Moment hierarchy for the spin-1 Heisenberg model on the bilayer J₁–J₂ honeycomb lattice, J = (−1, 0.2, 1)

Spins 1 sit on the infinite bilayer J₁–J₂ honeycomb lattice. Its 2D cell has four sites (A1 to A4), and A2(−1,0) is A2 shifted by (−1,0) cells. Each cell's 20 bonds form three symmetry classes:
class 1, J₁ = −1: A1–A2, A1–A2(−1,0), A1–A2(0,−1), A3–A4, A3–A4(1,0), A3–A4(0,1) (in a layer, making separate nets)
class 2, J₂ = 0.2: A1–A1(1,0), A1–A1(0,1), A1–A1(1,−1), A2–A2(1,0), A2–A2(0,1), A2–A2(1,−1), A3–A3(1,0), A3–A3(0,1), A3–A3(1,−1), A4–A4(1,0), A4–A4(0,1), A4–A4(1,−1) (in a layer, making separate nets)
class 3, J₃ = 1: A1–A4, A2–A3 (rungs, making dimers)
H = Σ J Sᵢ·Sⱼ counts each bond once, with ħ = 1. Bound the ground-state energy per site, e.

Bounds and proved ranges are rounded outwards (lower ends down, upper ends up), and a tiny safety margin can shift even round values. Gaps and percentages come from the printed numbers.

Let c₁, c₂, c₃ be the means of ⟨S·S⟩ over each class. Then e = −1.5 c₁ + 0.6 c₂ + 0.5 c₃. Adding angular momenta shows −c₁ ≥ −1 on a bond, c₂ + c₃ ≥ −3 on a two-arm star (A1, A4, A1(1,0)) and 2c₂ + c₃ ≥ −4 on a three-arm star (A1, A4, A1(1,0), A1(−1,0)). Multiplying by 1.5, 0.4 and 0.1 and summing gives e ≥ −3.1000.

Any state bounds e from above. These repeat a unit along the given cell vectors, perhaps with commuting or disjoint gates on top, so that interval arithmetic can evaluate them on the infinite lattice.
optimized unit | repeated by | e ≤
20 unentangled spins | (2,−5) (1,0) | −1.425 + 10⁻⁶
20 spins with 100 commuting gates exp(−iθSᶻSᶻ), one a bond, in local axes | (2,−5) (1,0) | −1.5319
two 10-site clusters | (2,−5) (1,0) | −1.5684
two 10-site clusters joined by four 3-site and four 2-site gates | (2,−5) (1,0) | −1.5758

The matrix ⟨P†Q⟩ over any list of operators is positive semidefinite in every state. A ground state averaged over symmetries keeps its energy, so entries can be equated under translations and 24 point operations, and many vanish or coincide by spin symmetries and time reversal. Optimizing over the remaining entries, or moments, is a semidefinite program, whose dual certificate is verified in interval arithmetic. The list is centred on A1, with 1 included, and reach is the sum of an operator's sites' distances from the centre, in bonds. For example, with A1, A2, A1(1,0) as sites 0 to 2, the matrix's real part, summed over components, includes
P \ Q | S₀ | S₁ | S₂ | iS₀×S₁ | iS₀×S₂
S₀ | 2 | c₁ | c₂ | −c₁ | −c₂
S₁ | c₁ | 2 | c₁ | c₁ | 0
S₂ | c₂ | c₁ | 2 | 0 | c₂
iS₀×S₁ | −c₁ | c₁ | 0 | 4 − c₁ − ⟨(S₀·S₁)²⟩ | 2c₁ − Re⟨(S₀·S₁)(S₀·S₂)⟩
iS₀×S₂ | −c₂ | 0 | c₂ | 2c₁ − Re⟨(S₀·S₁)(S₀·S₂)⟩ | 4 − c₂ − ⟨(S₀·S₂)²⟩

rung | operators added (how many) | moments | e ≥ | relative gap to −1.5758 | uncertified c₁, c₂, c₃ | seconds
1 | Sᵢ to reach 1 (11) | 9 | −2.8501 | 81% | 1.67, 1.08, −2.00 | <0.1
2 | Sᵢ to reach 2 (41) | 30 | −2.8501 | 81% | 1.67, 1.08, −2.00 | <0.1
3 | Sᵢ·Sⱼ on bonds to reach 2 (25) | 74 | −2.8501 | 81% | 1.67, 1.08, −2.00 | <0.1
4 | Sᵢ×Sⱼ on bonds to reach 2 (25) | 119 | −1.7330 | 10% | 0.62, 0.002, −1.62 | <0.1
5 | rank-2 SᵢSⱼ on bonds to reach 2 (25) | 119 | −1.7330 | 10% | 0.62, 0.002, −1.62 | <0.1
6 | products of spins two steps apart to reach 2 (180) | 790 | −1.7172 | 9.0% | 0.63, 0.05, −1.62 | 0.9
7 | three-spin products to reach 2 (180) | 1198 | −1.6987 | 7.8% | 0.61, 0.05, −1.62 | 4
8 | Sᵢ to reach 3 (95); Sᵢ·Sⱼ on bonds to reach 4 (136); Sᵢ×Sⱼ on bonds to reach 4 (136); rank-2 SᵢSⱼ on bonds to reach 4 (136) | 3774 | −1.6819 | 6.7% | 0.62, 0.10, −1.61 | 33
Rank 2 is the symmetric traceless part of the tensor product, and pairs two steps apart get all three products. Three-spin products live on connected triples, as Sᵢ(Sⱼ·Sₖ) and Sᵢ·(Sⱼ×Sₖ). The levels of a bond require −c₁ ≥ −1, but rungs 1, 2 and 3 have −1.67, −1.67 and −1.67. Rung 4 has −0.62.

Starting from rung 7's −1.6987, each group of operators is either dropped or extended by one shell, and the extensions' gains were used to choose rung 8:
operators | e ≥ if dropped | next reach (how many) | moments | e ≥ if extended
Sᵢ | −1.7258 | 3 (95) | 2217 | −1.6948
Sᵢ·Sⱼ on bonds | −1.7073 | 3 (85) | 1540 | −1.6959
Sᵢ×Sⱼ on bonds | −1.7671 | 3 (85) | 1865 | −1.6884
rank-2 SᵢSⱼ on bonds | −1.6987 | 3 (85) | 2187 | −1.6987
products of spins two steps apart | −1.7208 | 3 (486) | 3018 | −1.6899
three-spin products | −1.7172 | not run | – | –
Dropping Sᵢ×Sⱼ on bonds costs most, 0.0684 or 56% of that rung's gap. Of the extensions that were run, that of Sᵢ×Sⱼ on bonds gains most, 0.0103 or 8.4% of that rung's gap.

Rung 8 raises the −3.1000 worked out above to −1.6819, with a separate certificate that isn't printed. So −1.6819 ≤ e ≤ −1.5758, which is 0.1508 to 0.2569 below the unentangled state's −1.425. Minimizing and maximizing a mean under rung 7 and e ≤ −1.5758 bounds it too.
symmetry-averaged mean | rung 8, uncertified | best trial state | proved range
c₁ | 0.625 | 0.725 | 0.332 to 0.944
c₂ | 0.104 | 0.416 | −0.440 to 0.893
c₃ | −1.615 | −1.477 | −1.861 to −1.235
S·S on A1–A3 (2 steps) | −0.733 | not run | −1.097 to −0.328
S·S on A1–A2(1,−1) (2 steps) | −0.082 | not run | −0.961 to 0.899
S·S on A1–A3(1,−1) (3 steps) | 0.086 | not run | −0.988 to 0.995
S·S on A1–A3(1,0) (3 steps) | 0.204 | not run | not run
S·S on A1–A3(2,−1) (4 steps) | 0.245 | not run | not run

At other values of J₂, rung 7 and a state with commuting gates, its repeating unit and angles chosen afresh for each row, give these bounds, beside the rung's uncertified means:
J₂ | e ≥ | e ≤ | relative gap | c₁ | c₂ | c₃ | S·S on A1–A3
−0.4 | −3.2698 | −3.2422 | 0.85% | 0.99 | 0.98 | −1.22 | −1.05
−0.2 | −2.6841 | −2.6528 | 1.2% | 0.98 | 0.97 | −1.27 | −1.05
0 | −2.1136 | −2.0706 | 2.1% | 0.95 | 0.92 | −1.37 | −1.05
0.4 | −1.8454 | −1.5973 | 16% | 0.40 | −0.39 | −1.55 | −0.44
0.6 | −2.1119 | −1.8166 | 16% | 0.34 | −0.49 | −1.45 | −0.35
1 | −2.7593 | −2.3679 | 17% | 0.26 | −0.57 | −1.30 | −0.25